A Bose mixture of 2 + 5 particles with masses 1 and 1

In the 3D continuum (ħ = 1), 2 bosons A of mass 1 and 5 bosons B of mass 1 attract through −g/r, with g = 2 for AA, 1 for BB and 1 for AB. Bound the lowest energy E at zero total momentum.

Final and intermediate bounds are rounded outwards (lower ones down, upper ones up). Gaps come from the printed bounds.

1. Sharing the kinetic energy. Give like pairs k = (pᵢ − pⱼ)/2, and unlike ones, with i in A, k = xpᵢ − ypⱼ, where x + y = 1. Each k is conjugate to its pair's separation, so if the kinetic energy is Σ ak², H is a sum of hydrogen atoms, each at least −g²/(4a). Let S and S′ be each species' sum of p², and ±Q its total momentum. Then Σ k² is (2S − Q²)/4 over AA, (5S′ − Q²)/4 over BB, and 5x²S + 2y²S′ + 2xyQ² over AB. Matching the kinetic energy fixes the three a. The best x below comes from a scan.
x = 1/2: (2/7)(2S − Q²)/4 + (2/7)(5S′ − Q²)/4 + (2/7)(5S/4 + S′/2 + Q²/2) = S/2 + S′/2,
so E ≥ −(2²/(2/7) + 10·1²/(2/7) + 10·1²/(2/7))/4 = −21.
x = 0.46: (10046/28561)(2S − Q²)/4 + (7342/28561)(5S′ − Q²)/4 + (8750/28561)(1.058S + 0.5832S′ + 0.4968Q²) = S/2 + S′/2,
so E ≥ −(2²/(10046/28561) + 10·1²/(7342/28561) + 10·1²/(8750/28561))/4 ≥ −20.73.

2. Local energy. For ψ > 0, E is at least the least Hψ/ψ (Barta). Take a product of e^(−cr) over pairs, with c = μg and μ the reduced mass. Every 1/r cancels, each pair leaves −c²/(2μ), and each angle leaves −w cos θ, with w the product of the corner's two c over its mass. Maximize each triangle's three angles together. With unit vectors eᵢ along the opposite sides, taken round the triangle, Σ wᵢ cos θᵢ = w₁w₂w₃(Σ 1/wᵢ² − |Σ eᵢ/wᵢ|²)/2. Drop the square, unless one 1/w outweighs the other two: then the maximum is on a line, the two larger w less the smallest. Here c = 1 for AA, 1/2 for BB and 1/2 for AB, and the pairs leave −1 − 10·(1/4) − 10·(1/4) = −6.
Five triangles AAB: w = 1/2, 1/2, 1/4 give at most 1/2 + 1/2 − 1/4 = 0.75
20 triangles ABB: w = 1/4, 1/4, 1/4 give at most 3·(1/4)/2 = 0.375
Ten triangles BBB: w = 1/4, 1/4, 1/4 give at most 3·(1/4)/2 = 0.375
So E ≥ −6 − 5·0.75 − 20·0.375 − 10·0.375 = −21.

3. Product states. Any state bounds E from above, by −V²/(4T) after the best dilation, where V is its attraction and T its kinetic energy less the centre of mass's. N particles of mass m add N(1/m − 1/7)⟨p²⟩/2 to T. Clouds from e^(−ar) and e^(−br) have ⟨1/r₁₂⟩ = ab(a² + 3ab + b²)/(a + b)³, which is 5a/8 at a = b. For e^(−ar²/2) and e^(−br²/2) it's 2√(ab/(π(a + b))). T is 6/7 of an A's ⟨p²⟩ plus 15/7 of a B's.
With A in e^(−r) and B in e^(−r), T = 6/7 + 15/7 = 3 and V = 2·5·1/8 + 10·5·1/8 + 10·5·1/8 = 13.75. So E ≤ −13.75²/(4·3) = −3025/192 ≤ −15.75.
With A in e^(−7r²/2) and B in e^(−3r²), T = 1.5·((6/7)·7 + (15/7)·6) = 198/7 and V = (2/√π)(2·√(7/2) + 10·√3 + 10·√(42/13)) ≥ 44.047. So E ≤ −44.047²/(4·(198/7)) ≤ −17.14.

Result: −20.73 ≤ E ≤ −17.14. Relative to the trial state's total binding, 17.14, the gaps are 22.5% (shared kinetic energy at x = 1/2), 20.9% (shared kinetic energy at x = 0.46) and 22.5% (local energy). Alone, each species' energy is at least −N²(N − 1)mg²/16 (Hall–Post), or −1 − 25/4 in all, so mixing gains at least 9.89.

Second case. 2 bosons A of mass 1 and 5 bosons B of mass 1 attract through −g/r, with g = 3 for AA, 2 for BB and 1 for AB.

1. Sharing the kinetic energy.
x = 1/2: (2/7)(2S − Q²)/4 + (2/7)(5S′ − Q²)/4 + (2/7)(5S/4 + S′/2 + Q²/2) = S/2 + S′/2,
so E ≥ −(3²/(2/7) + 10·2²/(2/7) + 10·1²/(2/7))/4 = −413/8 ≥ −51.63.

2. Local energy. Here c = 3/2 for AA, 1 for BB and 1/2 for AB, and the pairs leave −9/4 − 10 − 10·(1/4) = −59/4.
Five triangles AAB: w = 3/4, 3/4, 1/4 give at most 3/4 + 3/4 − 1/4 = 1.25
20 triangles ABB: w = 1/4, 1/2, 1/2 give at most 1/2 + 1/2 − 1/4 = 0.75
Ten triangles BBB: w = 1, 1, 1 give at most 3·1/2 = 1.5
So E ≥ −59/4 − 5·1.25 − 20·0.75 − 10·1.5 = −51.

3. Product states. T is 6/7 of an A's ⟨p²⟩ plus 15/7 of a B's.
With A in e^(−7r) and B in e^(−8r), T = (6/7)·49 + (15/7)·64 = 1254/7 and V = 3·5·7/8 + 20·5·8/8 + 10·7·8·(7² + 3·7·8 + 8²)/15³ ≥ 159.75. So E ≤ −159.75²/(4·(1254/7)) ≤ −35.61.
With A in e^(−2r²) and B in e^(−5r²/2), T = 1.5·((6/7)·4 + (15/7)·5) = 297/14 and V = (2/√π)(3·√2 + 20·√(5/2) + 10·√(20/9)) ≥ 57.290. So E ≤ −57.290²/(4·(297/14)) ≤ −38.67.

Result: −51 ≤ E ≤ −38.67. Relative to the trial state's total binding, 38.67, the gaps are 33.5% (shared kinetic energy at x = 1/2) and 31.9% (local energy). Alone, each species' energy is at least −N²(N − 1)mg²/16 (Hall–Post), or −9/4 − 25 in all, so mixing gains at least 11.42.

Third case. 2 bosons A of mass 1 and 5 bosons B of mass 1 attract through −g/r, with g = 2 for AA, 3 for BB and 4 for AB.

1. Sharing the kinetic energy.
x = 1/2: (2/7)(2S − Q²)/4 + (2/7)(5S′ − Q²)/4 + (2/7)(5S/4 + S′/2 + Q²/2) = S/2 + S′/2,
so E ≥ −(2²/(2/7) + 10·3²/(2/7) + 10·4²/(2/7))/4 = −889/4 ≥ −222.3.
x = 0.47: (38966/116281)(2S − Q²)/4 + (30782/116281)(5S′ − Q²)/4 + (35000/116281)(1.1045S + 0.5618S′ + 0.4982Q²) = S/2 + S′/2,
so E ≥ −(2²/(38966/116281) + 10·3²/(30782/116281) + 10·4²/(35000/116281))/4 ≥ −220.9.

2. Local energy. Here c = 1 for AA, 3/2 for BB and 2 for AB, and the pairs leave −1 − 10·(9/4) − 10·4 = −127/2.
Five triangles AAB: w = 2, 2, 4 give at most (4·2/2 + 4·2/2 + 2·2/4)/2 = 4.5
20 triangles ABB: w = 4, 3, 3 give at most (4·3/3 + 4·3/3 + 3·3/4)/2 = 5.125
Ten triangles BBB: w = 9/4, 9/4, 9/4 give at most 3·(9/4)/2 = 3.375
So E ≥ −127/2 − 5·4.5 − 20·5.125 − 10·3.375 = −889/4 ≥ −222.3.

3. Product states. T is 6/7 of an A's ⟨p²⟩ plus 15/7 of a B's.
With A in e^(−r) and B in e^(−r), T = 6/7 + 15/7 = 3 and V = 2·5·1/8 + 30·5·1/8 + 40·5·1/8 = 45. So E ≤ −45²/(4·3) = −675/4 ≤ −168.7.
With A in e^(−r²/2) and B in e^(−r²/2), T = 1.5·(6/7 + 15/7) = 9/2 and V = (2/√π)(2·√(1/2) + 30·√(1/2) + 40·√(1/2)) ≥ 57.447. So E ≤ −57.447²/(4·(9/2)) ≤ −183.3.

Result: −220.9 ≤ E ≤ −183.3. Relative to the trial state's total binding, 183.3, the gaps are 21.3% (shared kinetic energy at x = 1/2), 20.5% (shared kinetic energy at x = 0.47) and 21.3% (local energy). Alone, each species' energy is at least −N²(N − 1)mg²/16 (Hall–Post), or −1 − 225/4 in all, so mixing gains at least 126.0.